Sturm sequences for a biaxial spin 5 in a field

A spin 5 has H = D(Sᶻ)² + bSᶻ + g[(S⁺)² + (S⁻)²]/2, in the sector of odd Sᶻ. Enclose the two lowest levels E₀ and E₁ for
  (a) D = 3, b = 1, g = 1
  (b) D = 1, b = 8, g = 3
  (c) D = 3, b = 2, g = 3
  (d) D = 3, b = 8, g = 3

Bounds are rounded outwards (lower ones down, upper ones up), and square roots are rounded up. Percentages come from the rounded numbers as printed, and are rounded up.

(a) In the states with Sᶻ = 2k − 5, for k = 0 to 5, H is tridiagonal, and the squared element from k to k + 1 is cₖ = g²(k + 1)(2k + 1)(5 − k)(9 − 2k). The diagonal is d = (70, 24, 2, 4, 30, 80), and c = (45, 168, 225, 168, 45). With √c ≤ (6.8, 13, 15, 13, 6.8), Gershgorin gives E₀ ≥ −26. Gaussian elimination writes H − E as a sum of squares, weighted by the pivots q₀ = d₀ − E and qₖ₊₁ = dₖ₊₁ − E − cₖ/qₖ. By Sylvester's law of inertia, as many are negative as there are levels below E. They are exact fractions, shown rounded:
E | pivots (rounded) | levels below E
−16.1 | 86.10, 39.58, 13.86, 3.86, 2.58, 78.68 | 0
−16 | 86.00, 39.48, 13.74, 3.63, −0.29, 253.38 | 1
8.5 | 61.50, 14.77, −17.88, 8.09, 0.73, 9.49 | 1
8.6 | 61.40, 14.67, −18.05, 7.86, 0.03, −1306.08 | 2
So −16.1 < E₀ < −16 and 8.5 < E₁ < 8.6. E₁ − E₀ is 24.6 to within 0.5%.

(b) The diagonal is d = (−15, −15, −7, 9, 33, 65), and c = (405, 1512, 2025, 1512, 405). With √c ≤ (20.2, 38.9, 45, 38.9, 20.2), Gershgorin gives E₀ ≥ −90.9.
E | pivots (rounded) | levels below E
−71 | 56.00, 48.77, 33.00, 18.63, 22.84, 118.26 | 0
−70 | 55.00, 47.64, 31.26, 14.22, −3.33, 256.59 | 1
−31 | 16.00, −9.31, 186.36, 29.13, 12.10, 62.53 | 1
−30 | 15.00, −12.00, 149.00, 25.41, 3.49, −20.90 | 2
So −71 < E₀ < −70 and −31 < E₁ < −30. E₁ − E₀ is 40 to within 2.5%.

(c) The diagonal is d = (65, 21, 1, 5, 33, 85), and c = (405, 1512, 2025, 1512, 405). With √c ≤ (20.2, 38.9, 45, 38.9, 20.2), Gershgorin gives E₀ ≥ −82.9.
E | pivots (rounded) | levels below E
−61 | 126.00, 78.79, 42.81, 18.70, 13.13, 115.15 | 0
−60 | 125.00, 77.76, 41.56, 16.27, 0.07, −5764.89 | 1
−7 | 72.00, 22.38, −59.58, 45.99, 7.12, 35.15 | 1
−6 | 71.00, 21.30, −64.00, 42.64, 3.54, −23.38 | 2
So −61 < E₀ < −60 and −7 < E₁ < −6. E₁ − E₀ is 54 to within 1.9%.

(d) The diagonal is d = (35, 3, −5, 11, 51, 115), and c = (405, 1512, 2025, 1512, 405). With √c ≤ (20.2, 38.9, 45, 38.9, 20.2), Gershgorin gives E₀ ≥ −88.9.
E | pivots (rounded) | levels below E
−63 | 98.00, 61.87, 33.56, 13.66, 3.32, 56.13 | 0
−62 | 97.00, 60.82, 32.14, 10.00, −38.23, 187.59 | 1
−10 | 45.00, 4.00, −373.00, 26.43, 3.79, 18.14 | 1
−9 | 44.00, 2.80, −536.88, 23.77, −3.60, 236.35 | 2
So −63 < E₀ < −62 and −10 < E₁ < −9. E₁ − E₀ is 53 to within 1.9%.